H₆⁵⁺ as a pentagonal pyramid: a two-sided bound from Temple's inequality, with the next level bounded by Sturmians

An electron moves around these fixed nuclei, with positions (x, y, z) in bohr:
  1: charge 1 at (0, 0, 0.82)
  2: charge 1 at (1.53, 0, −0.17)
  3: charge 1 at (0.47, 1.46, −0.17)
  4: charge 1 at (−1.24, 0.9, −0.17)
  5: charge 1 at (−1.24, −0.9, −0.17)
  6: charge 1 at (0.47, −1.46, −0.17)
E is the ground-state energy. In atomic units, without the constant repulsion between the nuclei, H = −∇²/2 + V, where V is the sum over the nuclei of −(charge)/(distance from the nucleus). Write Δ for ∇².
A variational calculation with many Gaussians gives E ≈ −3.4394 (computed). It guides the search, but the proof does not rely on it. The task is to bound E from both sides, without a basis set. Proved bounds are rounded outwards at each step, and the window comes from the printed bounds.

Let E₁ be the next level among states that are even in y, as the lowest one is. On these states (H − E)(H − E₁) ≥ 0, as no level lies between. For a trial state with mean ⟨H⟩ < E₁ and variance σ² = ⟨H²⟩ − ⟨H⟩², that gives
  ⟨H⟩ − σ²/(E₁ − ⟨H⟩) ≤ E ≤ ⟨H⟩ (Temple's inequality).
E₁ may be replaced by a proved lower bound that is still above ⟨H⟩, but not by a variational estimate, which is too high. So first bound E₁ from below.

Let T = (k² − ∇²)/2. By the Birman–Schwinger principle, H has as many levels below −k²/2 as −kT⁻¹V has eigenvalues above k. For one nucleus of charge Z, that operator's eigenvalues are Z/n, and its eigenfunctions are the Sturmians of shell n, which are hydrogen-like orbitals that all have the exponent k. Keep the shells n ≤ N on each nucleus, and raise its other eigenvalues to Z/(N + 1). In the inner product ⟨f|T|g⟩, that gives
  −kT⁻¹V ≤ C + F,
where the number C is the sum of Z/(N + 1) over the nuclei, and F is the sum of Z(1/n − 1/(N + 1)) times the projection on each shell that is kept. F has finite rank, so its eigenvalues are those of a small matrix of the Sturmians' overlaps. These are polynomials times exponentials, such as (1 + kR) exp(−kR) for two 1s Sturmians a distance R apart. If C plus F's second largest eigenvalue on these states is at most k, then E₁ ≥ −k²/2. Each step tries one more shell on each group of nuclei, up to N = 3, and keeps the best if it gains enough. Here are the smallest such k, rounded up, as shells are added, where N is listed for the groups of nuclei {1} and {2, 3, 4, 5, 6}:
  N | size of the matrix | C | k | F's two largest eigenvalues | −k²/2, rounded down
  1, 1 | 4 | 3.000 | 3.51 | 0.522, 0.504 | −6.17
  2, 1 | 7 | 2.833 | 3.36 | 0.669, 0.519 | −5.65
  1, 2 | 15 | 2.167 | 2.86 | 0.752, 0.688 | −4.09 (kept)
  2, 2 | 18 | 2.000 | 2.71 | 0.844, 0.702 | −3.68
  1, 3 | 39 | 1.750 | 2.59 | 1.036, 0.840 | −3.36 (kept)
  2, 3 | 42 | 1.583 | 2.47 | 1.196, 0.875 | −3.06 (kept)
  3, 3 | 48 | 1.500 | 2.43 | 1.296, 0.930 | −2.96 (kept)
At k = 2.43, the condition was verified in interval arithmetic, which proves E₁ ≥ −2.96.

Terms that are alike share a coefficient, and are written as sums:
  Σ is over all the nuclei
  Σ_A is over nucleus 1
  Σ_B is over nuclei 2, 3, 4, 5 and 6
  Σ_K is over the pairs (1, 2), (1, 3), (1, 4), (1, 5) and (1, 6), 1.8 apart
  Σ_L is over the pairs (2, 3), (2, 6), (3, 4), (4, 5) and (5, 6), 1.8 apart
  Σ_T is over the triples (1, 2, 3), (1, 2, 6), (1, 3, 4), (1, 4, 5) and (1, 5, 6)
Inside a sum, a, b and d are the electron's distances from the first, second and third nucleus. So |∇a| = 1 and Δa = 2/a, and c = ∇a·∇b is the cosine of the angle between the directions to the two nuclei. Also r² = x² + y² + z².

Now take ψ = P, with P a combination of Slater-like functions, so that Hψ = VP − ΔP/2. The variance is the mean square of Hψ/ψ − ⟨H⟩, the deviation of the local energy. The tables of regions show where that is large, but do not steer the search. Each round scans a fixed list of functions, with exponents and constants sized from the variational calculation, skipping any that are nearly combinations of those in use. Of the candidates that do not raise ⟨H⟩ too far, it keeps the one that gives the least σ². The others shown are sampled afterwards, favouring a low σ² or ⟨H⟩ but leaving out near-ties with the one kept. These rounds are only computed, and the last state is then treated rigorously.

Using the computed E, draw an exponent at random near 0.9√(−2E), and round it. Start with equal orbitals on all the nuclei, P = Σ(exp(−2.2a)).
Then ⟨H⟩ ≈ −3.027 and σ² ≈ 4.2. Temple's correction is about 4.2/0.067 ≈ 63.

Round 1. The variance comes from these regions:
  region | probability | share of σ² | mean deviation there
  within 0.5 of nucleus 1 | 5% | 12% | 1.2
  within 0.5 of nucleus 2, 3, 4, 5 or 6 | 24% | 73% | 1.9
  elsewhere | 71% | 15% | −0.7
Some of the candidates have these Laplacians:
  f = exp(−2.2√(3 + r²)), Δf = (4.84r²/(3 + r²) + 2.2r²/((3 + r²)√(3 + r²)) − 6.6/√(3 + r²)) exp(−2.2√(3 + r²)).
  f = z² exp(−4√(1 + r²)), Δf = (2 + 16r²z²/(1 + r²) + 4r²z²/((1 + r²)√(1 + r²)) − 28z²/√(1 + r²)) exp(−4√(1 + r²)).
  f = Σ_L(exp(−1.1a − 1.1b)/(a + b)), Δf = Σ_L((−2.2/(a(a + b)) − 2.2/(b(a + b)) + 2.42(1 + c)/(a + b) − 2/(a(a + b)²) − 2/(b(a + b)²) + 4.4(1 + c)/(a + b)² + 4(1 + c)/(a + b)³) exp(−1.1a − 1.1b)).
  f = Σ_K(ab exp(−2a − 2b)), Δf = Σ_K((2a/b + 2b/a − 8a − 8b + 2c + 8ab − 4ac − 4bc + 8abc) exp(−2a − 2b)).
With the coefficients that minimize σ² for each of the 87 candidates, the results include:
  function | its coefficient | ⟨H⟩ | σ²
  exp(−2.2√(3 + r²)) | 100 | −3.4098 | 0.135
  z² exp(−4√(1 + r²)) | 100 | −3.0591 | 3.64
  Σ_L(exp(−1.1a − 1.1b)/(a + b)) | −510 | −3.0376 | 1.63
  Σ_T((a + b + d) exp(−0.74a − 0.74b − 0.74d)) | 2.2 | −3.4033 | 0.0720
  Σ_T(exp(−0.74a − 0.74b − 0.74d)) | 16 | −3.4321 | 0.0260
  Σ_K(ab exp(−2a − 2b)) | 12 | −3.3758 | 0.702
Keep Σ_T(exp(−0.74a − 0.74b − 0.74d)). Rounded, P = Σ(exp(−2.2a)) + 16 Σ_T(exp(−0.74a − 0.74b − 0.74d)).
Then ⟨H⟩ ≈ −3.432 and σ² ≈ 0.026. Temple's correction is about 0.026/0.47 ≈ 0.055.

Round 2. The variance comes from these regions:
  region | probability | share of σ² | mean deviation there
  within 0.5 of nucleus 1 | 6% | 19% | −0.19
  within 0.5 of nucleus 2, 3, 4, 5 or 6 | 9% | 11% | 0.05
  elsewhere | 85% | 70% | 0.01
Some of the candidates have these Laplacians:
  f = Σ_L(ab exp(−1.1a − 1.1b)), Δf = Σ_L((2a/b + 2b/a − 2.2a(2 + c) − 2.2b(2 + c) + 2c + 2.42ab(1 + c)) exp(−1.1a − 1.1b)).
  f = r² exp(−2.2√(3 + r²)), Δf = (6 + 4.84r⁴/(3 + r²) + 2.2r⁴/((3 + r²)√(3 + r²)) − 15.4r²/√(3 + r²)) exp(−2.2√(3 + r²)).
  f = Σ_K(exp(−1.1a − 2.2b)), Δf = Σ_K((−2.2/a − 4.4/b + 1.21(5 + 4c)) exp(−1.1a − 2.2b)).
  f = z exp(−2.2√(3 + r²))/(3 + r²), Δf = (−11z/((3 + r²)√(3 + r²)) − 10z/(3 + r²)² + 4.84r²z/(3 + r²)² + 11r²z/((3 + r²)²√(3 + r²)) + 8r²z/(3 + r²)³) exp(−2.2√(3 + r²)).
With the coefficients that minimize σ² for each of the 86 candidates, the results include:
  function | its coefficient | ⟨H⟩ | σ²
  exp(−2.2√(3 + r²)) | 36 | −3.4359 | 0.0189
  Σ_L(ab exp(−1.1a − 1.1b)) | 0.47 | −3.4324 | 0.0208
  r² exp(−2.2√(3 + r²)) | 3.7 | −3.4323 | 0.0247
  Σ_K(exp(−1.1a − 2.2b)) | −3.2 | −3.4349 | 0.0132
  z exp(−2.2√(3 + r²))/(3 + r²) | −100 | −3.4339 | 0.0188
Keep Σ_K(exp(−1.1a − 2.2b)). Rounded, P = Σ(exp(−2.2a)) + 10 Σ_T(exp(−0.74a − 0.74b − 0.74d)) − 3.2 Σ_K(exp(−1.1a − 2.2b)).
Then ⟨H⟩ ≈ −3.435 and σ² ≈ 0.013. Temple's correction is about 0.013/0.48 ≈ 0.027.

Round 3. The variance comes from these regions:
  region | probability | share of σ² | mean deviation there
  within 0.5 of nucleus 1 | 7% | 9% | −0.06
  within 0.5 of nucleus 2, 3, 4, 5 or 6 | 9% | 15% | −0.02
  in between | 84% | 75% | 0.01
  over 2 from every nucleus | under 0.5% | 1% | 0.10
Some of the candidates have these Laplacians:
  f = z exp(−4√(3 + r²)), Δf = (16r²z/(3 + r²) + 4r²z/((3 + r²)√(3 + r²)) − 20z/√(3 + r²)) exp(−4√(3 + r²)).
  f = Σ_K(b² exp(−2.2a)), Δf = Σ_K((6 − 4.4b²/a + 4.84b² − 8.8bc) exp(−2.2a)).
  f = Σ_K((a − b) exp(−2.2a)), Δf = Σ_K((2/a − 2/b − 8.8 + 4.4b/a + 4.84a − 4.84b + 4.4c) exp(−2.2a)).
With the coefficients that minimize σ² for each of the 85 candidates, the results include:
  function | its coefficient | ⟨H⟩ | σ²
  z exp(−2.2√(3 + r²))/(3 + r²) | −49 | −3.4364 | 0.00971
  z exp(−4√(3 + r²)) | −350 | −3.4362 | 0.0103
  Σ_K(b² exp(−2.2a)) | 0.012 | −3.4350 | 0.0126
  Σ_K((a − b) exp(−2.2a)) | no gain (meaning under about 1%)
Keep z exp(−2.2√(3 + r²))/(3 + r²). Rounded, P = Σ(exp(−2.2a)) + 11 Σ_T(exp(−0.74a − 0.74b − 0.74d)) − 3 Σ_K(exp(−1.1a − 2.2b)) − 50z exp(−2.2√(3 + r²))/(3 + r²).
Then ⟨H⟩ ≈ −3.436 and σ² ≈ 0.0097. Temple's correction is about 0.0097/0.48 ≈ 0.020.

Round 4. The variance comes from these regions:
  region | probability | share of σ² | mean deviation there
  within 0.5 of nucleus 1 | 6% | 21% | −0.11
  within 0.5 of nucleus 2, 3, 4, 5 or 6 | 9% | 11% | −0.04
  in between | 84% | 67% | 0.01
  over 2 from every nucleus | 1% | 1% | 0.11
Some of the candidates have these Laplacians:
  f = Σ_B(exp(−6a)), Δf = Σ_B((36 − 12/a) exp(−6a)).
  f = exp(−4√(1 + r²)), Δf = (16r²/(1 + r²) + 4r²/((1 + r²)√(1 + r²)) − 12/√(1 + r²)) exp(−4√(1 + r²)).
  f = z² exp(−2.2√(3 + r²))/(3 + r²), Δf = (2/(3 + r²) − 15.4z²/((3 + r²)√(3 + r²)) − 14z²/(3 + r²)² + 4.84r²z²/(3 + r²)² + 11r²z²/((3 + r²)²√(3 + r²)) + 8r²z²/(3 + r²)³) exp(−2.2√(3 + r²)).
  f = Σ_A(a² exp(−6a)), Δf = Σ_A((6 − 36a + 36a²) exp(−6a)).
With the coefficients that minimize σ² for each of the 84 candidates, the results include:
  function | its coefficient | ⟨H⟩ | σ²
  Σ_B(exp(−6a)) | −0.026 | −3.4363 | 0.00949
  exp(−4√(1 + r²)) | 4.2 | −3.4366 | 0.00935
  Σ_K((a − b) exp(−2.2a)) | no gain
  Σ_K(ab exp(−2a − 2b)) | 1.3 | −3.4364 | 0.00901
  z² exp(−2.2√(3 + r²))/(3 + r²) | 30 | −3.4373 | 0.00775
  Σ_A(a² exp(−6a)) | 3.3 | −3.4368 | 0.00810
Keep z² exp(−2.2√(3 + r²))/(3 + r²). Rounded, P = Σ(exp(−2.2a)) + 11 Σ_T(exp(−0.74a − 0.74b − 0.74d)) − 3 Σ_K(exp(−1.1a − 2.2b)) − 40z exp(−2.2√(3 + r²))/(3 + r²) + 30z² exp(−2.2√(3 + r²))/(3 + r²).
Then ⟨H⟩ ≈ −3.437 and σ² ≈ 0.0079. Temple's correction is about 0.0079/0.48 ≈ 0.016.

Round 5. The variance comes from these regions:
  region | probability | share of σ² | mean deviation there
  within 0.5 of nucleus 1 | 6% | 16% | −0.10
  within 0.5 of nucleus 2, 3, 4, 5 or 6 | 9% | 15% | −0.05
  in between | 84% | 66% | 0.01
  over 2 from every nucleus | 1% | 3% | 0.19
Some of the candidates have these Laplacians:
  f = Σ_K(a² exp(−2.2b)), Δf = Σ_K((6 − 4.4a²/b + 4.84a² − 8.8ac) exp(−2.2b)).
  f = Σ_B(exp(−2.2a)/(1 + a)), Δf = Σ_B((−4.4/(a(1 + a)) + 4.84/(1 + a) − 2/(a(1 + a)²) + 4.4/(1 + a)² + 2/(1 + a)³) exp(−2.2a)).
  f = Σ_A(a³ exp(−2.2a)), Δf = Σ_A((12a − 17.6a² + 4.84a³) exp(−2.2a)).
  f = r² exp(−2.2√(1 + r²)), Δf = (6 + 4.84r⁴/(1 + r²) + 2.2r⁴/((1 + r²)√(1 + r²)) − 15.4r²/√(1 + r²)) exp(−2.2√(1 + r²)).
  f = Σ_B(a exp(−4a)), Δf = Σ_B((2/a − 16 + 16a) exp(−4a)).
With the coefficients that minimize σ² for each of the 83 candidates, the results include:
  function | its coefficient | ⟨H⟩ | σ²
  Σ_K(a² exp(−2.2b)) | −0.023 | −3.4376 | 0.00736
  Σ_B(exp(−2.2a)/(1 + a)) | −0.11 | −3.4374 | 0.00730
  Σ_A(a³ exp(−2.2a)) | −0.33 | −3.4381 | 0.00635
  r² exp(−2.2√(1 + r²)) | −2.0 | −3.4385 | 0.00569
  Σ_B(a exp(−4a)) | 0.14 | −3.4372 | 0.00730
Keep r² exp(−2.2√(1 + r²)). Rounded, P = Σ(exp(−2.2a)) + 12 Σ_T(exp(−0.74a − 0.74b − 0.74d)) − 3 Σ_K(exp(−1.1a − 2.2b)) − 40z exp(−2.2√(3 + r²))/(3 + r²) + 60z² exp(−2.2√(3 + r²))/(3 + r²) − 2r² exp(−2.2√(1 + r²)).
Then ⟨H⟩ ≈ −3.438 and σ² ≈ 0.0058. Temple's correction is about 0.0058/0.48 ≈ 0.012.

Round 6. The variance comes from these regions:
  region | probability | share of σ² | mean deviation there
  within 0.5 of nucleus 1 | 6% | 17% | −0.06
  within 0.5 of nucleus 2, 3, 4, 5 or 6 | 9% | 18% | −0.05
  in between | 85% | 64% | 0.01
  over 2 from every nucleus | under 0.5% | 1% | 0.06
Some of the candidates have these Laplacians:
  f = z exp(−2.2√(1 + r²))/(1 + r²), Δf = (−11z/((1 + r²)√(1 + r²)) − 10z/(1 + r²)² + 4.84r²z/(1 + r²)² + 11r²z/((1 + r²)²√(1 + r²)) + 8r²z/(1 + r²)³) exp(−2.2√(1 + r²)).
  f = Σ_L((a² − b²) exp(−4a) + (b² − a²) exp(−4b)), Δf = Σ_L((−24a + 8b²/a + 16a² − 16b² + 16bc) exp(−4a) + (8a²/b − 24b − 16a² + 16ac + 16b²) exp(−4b)).
  f = Σ_L((a² − b²) exp(−6a) + (b² − a²) exp(−6b)), Δf = Σ_L((−36a + 12b²/a + 36a² − 36b² + 24bc) exp(−6a) + (12a²/b − 36b − 36a² + 24ac + 36b²) exp(−6b)).
  f = Σ_B(a exp(−6a)), Δf = Σ_B((2/a − 24 + 36a) exp(−6a)).
  f = Σ_K((b² − a²) exp(−4b)), Δf = Σ_K((8a²/b − 24b − 16a² + 16ac + 16b²) exp(−4b)).
  f = Σ_L(b exp(−2.2a) + a exp(−2.2b)), Δf = Σ_L((2/b − 4.4b/a + 4.84b − 4.4c) exp(−2.2a) + (2/a − 4.4a/b + 4.84a − 4.4c) exp(−2.2b)).
With the coefficients that minimize σ² for each of the 82 candidates, the results include:
  function | its coefficient | ⟨H⟩ | σ²
  z exp(−2.2√(1 + r²))/(1 + r²) | no gain
  Σ_L((a² − b²) exp(−4a) + (b² − a²) exp(−4b)) | 0.015 | −3.4386 | 0.00458
  Σ_L((a² − b²) exp(−6a) + (b² − a²) exp(−6b)) | 0.0075 | −3.4385 | 0.00490
  Σ_B(a exp(−6a)) | 0.13 | −3.4385 | 0.00537
  Σ_K((b² − a²) exp(−4b)) | 0.027 | −3.4386 | 0.00447
  Σ_L(b exp(−2.2a) + a exp(−2.2b)) | −0.028 | −3.4385 | 0.00542
Keep Σ_K((b² − a²) exp(−4b)). Rounded, P = Σ(exp(−2.2a)) + 10 Σ_T(exp(−0.74a − 0.74b − 0.74d)) − 2.6 Σ_K(exp(−1.1a − 2.2b)) − 30z exp(−2.2√(3 + r²))/(3 + r²) + 57z² exp(−2.2√(3 + r²))/(3 + r²) − 2r² exp(−2.2√(1 + r²)) + 0.03 Σ_K((b² − a²) exp(−4b)).
Then ⟨H⟩ ≈ −3.4386 and σ² ≈ 0.0045. Temple's correction is about 0.0045/0.48 ≈ 0.0094.

Round 7. The variance comes from these regions:
  region | probability | share of σ² | mean deviation there
  within 0.5 of nucleus 1 | 7% | 22% | −0.01
  within 0.5 of nucleus 2, 3, 4, 5 or 6 | 9% | 7% | within ±0.005
  in between | 84% | 70% | within ±0.005
  over 2 from every nucleus | under 0.5% | 1% | 0.04
Some of the candidates have these Laplacians:
  f = Σ_B(a² exp(−2.2a)), Δf = Σ_B((6 − 13.2a + 4.84a²) exp(−2.2a)).
  f = Σ_A(exp(−4a)), Δf = Σ_A((16 − 8/a) exp(−4a)).
  f = Σ_K((a − b)² exp(−1.1a − 1.1b)), Δf = Σ_K((4(a − b)/a − 2.2(a − b)²/a − 4(a − b)/b − 2.2(a − b)²/b + 4(1 − c) + 2.42(1 + c)(a − b)²) exp(−1.1a − 1.1b)).
  f = Σ_A(a exp(−2.2a)), Δf = Σ_A((2/a − 8.8 + 4.84a) exp(−2.2a)).
  f = Σ_A(a² exp(−4a)), Δf = Σ_A((6 − 24a + 16a²) exp(−4a)).
  f = Σ_A(a² exp(−2.2a)), Δf = Σ_A((6 − 13.2a + 4.84a²) exp(−2.2a)).
With the coefficients that minimize σ² for each of the 81 candidates, the results include:
  function | its coefficient | ⟨H⟩ | σ²
  Σ_B(a² exp(−2.2a)) | 0.077 | −3.43860 | 0.00431
  Σ_A(exp(−4a)) | −0.11 | −3.43862 | 0.00381
  Σ_K((a − b)² exp(−1.1a − 1.1b)) | no gain
  Σ_L(ab exp(−1.1a − 1.1b)) | 0.12 | −3.43860 | 0.00431
  Σ_A(a exp(−2.2a)) | 0.46 | −3.43869 | 0.00328
  Σ_A(a² exp(−4a)) | 1.2 | −3.43872 | 0.00403
  Σ_A(a² exp(−2.2a)) | no gain
Keep Σ_A(a exp(−2.2a)). Rounded, P = Σ(exp(−2.2a)) + 8.7 Σ_T(exp(−0.74a − 0.74b − 0.74d)) − 2.4 Σ_K(exp(−1.1a − 2.2b)) − 40z exp(−2.2√(3 + r²))/(3 + r²) + 35z² exp(−2.2√(3 + r²))/(3 + r²) − 1.7r² exp(−2.2√(1 + r²)) + 0.04 Σ_K((b² − a²) exp(−4b)) + 0.5 Σ_A(a exp(−2.2a)).
Then ⟨H⟩ ≈ −3.4387 and σ² ≈ 0.0034. Temple's correction is about 0.0034/0.48 ≈ 0.0071.
One more round still finds a gain, but only seven rounds were planned, so stop here.

For the last state kept, integration with interval arithmetic on boxes, with separate bounds at the nuclei and far away, gives −3.43932 ≤ ⟨H⟩ ≤ −3.43804 and σ² ≤ 0.00344. Temple's correction is at most 0.00344/0.478 ≤ 0.00720, which proves −3.44652 ≤ E ≤ −3.43804, a window of 0.0085.